An electron and two charges in a hard spheroid

Let r₁ and r₂ be the distances from z = −1 and z = 1 on the axis. An electron is kept to r₁ + r₂ < 6, with ψ = 0 on the boundary and H = −½∇² + 1/r₁ − 1/r₂, in effective atomic units. Enclose E, the lowest level with L_z = 2, in the 3D continuum.

Bounds are rounded outwards (lower ones down, upper ones up), as are the least and greatest ratios before they are added. Gaps come from the printed numbers.

Removing the wall and the repulsion gives E ≥ −1/18.

With ξ, η = (r₁ ± r₂)/2 and ψ = (x + iy)² f(ξ)g(η), 2r₁r₂(H − ε)ψ/ψ = α(ξ) + β(η), where
  αf = (1 − ξ²)f″ − 6ξf′ − 2εξ²f,
  βg = (η² − 1)g″ + 6ηg′ + (2εη² − 4η)g.
For positive f and g that vanish at the wall, min α + min β ≥ 0 proves E ≥ ε, and max α + max β ≤ 0 proves E ≤ ε, since (H − ε)ψ/ψ then has one sign (Barta). Put ξ = 1 + 2t in f and η = 1 − 2t in g, with derivatives in t from now on. When a quotient's numerator and denominator are expanded in t^j(1 − t)^(n − j), it is a weighted mean of the ratios of their coefficients.

At ε = 1.8:
  αf = −(t + t²)f″ − (3 + 6t)f′ − (3.6 + 14.4t + 14.4t²)f, and a finite α needs f″(1) = −(9/2)f′(1),
  f = (1 − t)(13 − 7t − 4t² + 2t³) = 13 − 20t + 3t² + 6t³ − 2t⁴,
  α = (13.2 − 6t − 48t² + 79.2t³ + 28.8t⁴ − 28.8t⁵)/(13 − 7t − 4t² + 2t³),
  with ratios 13.2/13 ≈ 1.015, 60/58 ≈ 1.034, 60/98 ≈ 0.612, 31.2/78 ≈ 0.400, 85.2/29 ≈ 2.938, 38.4/4 ≈ 9.600.
  βg = −(t − t²)g″ − (3 − 6t)g′ − (0.4 + 6.4t − 14.4t²)g,
  g = 7 − 3t − 4t² + 2t³,
  β = (6.2 − 29.6t + 35.6t² + 29.6t³ − 70.4t⁴ + 28.8t⁵)/(7 − 3t − 4t² + 2t³),
  with ratios 6.2/7 ≈ 0.886, 1.4/32 ≈ 0.044, −20.8/54 ≈ −0.385, 20.8/42 ≈ 0.495, 8.2/15 ≈ 0.547, 0.2/2 ≈ 0.100.
Since 0.40 − 0.39 > 0, E ≥ 1.8.

At ε = 2.2:
  αf = −(t + t²)f″ − (3 + 6t)f′ − (4.4 + 17.6t + 17.6t²)f,
  f = (1 − t)(12 − 2t − 11t² + 5t³) = 12 − 14t − 9t² + 16t³ − 5t⁴,
  α = (−10.8 − 4.4t − 43.6t² + 26.8t³ + 105.6t⁴ − 88t⁵)/(12 − 2t − 11t² + 5t³),
  with ratios −10.8/12 ≈ −0.900, −58.4/58 ≈ −1.007, −169.2/101 ≈ −1.675, −238.4/80 ≈ −2.980, −43.2/29 ≈ −1.490, −14.4/4 ≈ −3.600.
  βg = −(t − t²)g″ − (3 − 6t)g′ + (0.4 − 9.6t + 17.6t²)g,
  g = 4 − 6t² + 3t³,
  β = (1.6 + 9.6t − 61t² + 130.8t³ − 134.4t⁴ + 52.8t⁵)/(4 − 6t² + 3t³),
  with ratios 1.6/4 ≈ 0.400, 17.6/20 ≈ 0.880, −6.6/34 ≈ −0.194, 21.4/25 ≈ 0.856, −9.4/8 ≈ −1.175, −0.6/1 ≈ −0.600.
Since −0.90 + 0.88 < 0, E ≤ 2.2.

Polynomials fitted to flatten α and β do better, and are checked exactly. Numerical solutions guide the fits and each ε. The ranges are taken at ε ≈ E, and gaps are relative to the rise 2.06 above the free level for charge 1. Degree 3 gave no enclosure.
degree | range of α | range of β | lower | upper | relative gap | seconds
2 | 13 | 1.6 | 1.8 | 4.1 | 1.1 | 0.1
4 | 0.53 | 0.061 | 1.964 | 2.045 | 0.039 | 0.1
6 | 0.013 | 0.0011 | 2.0022 | 2.0042 | 9.7e-4 | 0.2
8 | 1.2e-4 | 1.2e-5 | 2.003200 | 2.003220 | 9.7e-6 | 0.2
11 | 4.8e-7 | 6.1e-9 | 2.003210013 | 2.003210080 | 3.3e-8 | 0.2
15 | 1.2e-9 | 1.3e-13 | 2.00321004644 | 2.00321004662 | 8.7e-11 | 0.3
α and β approach the separation constants −0.2429 and 0.2429 (uncertified).

Scaling the wall and both foci together:
focus's z | lower | upper
0.7 | 4.129261 | 4.129262
0.9 | 2.482330 | 2.482331
1 | 2.003210 | 2.003211
1.4 | 1.002959 | 1.002960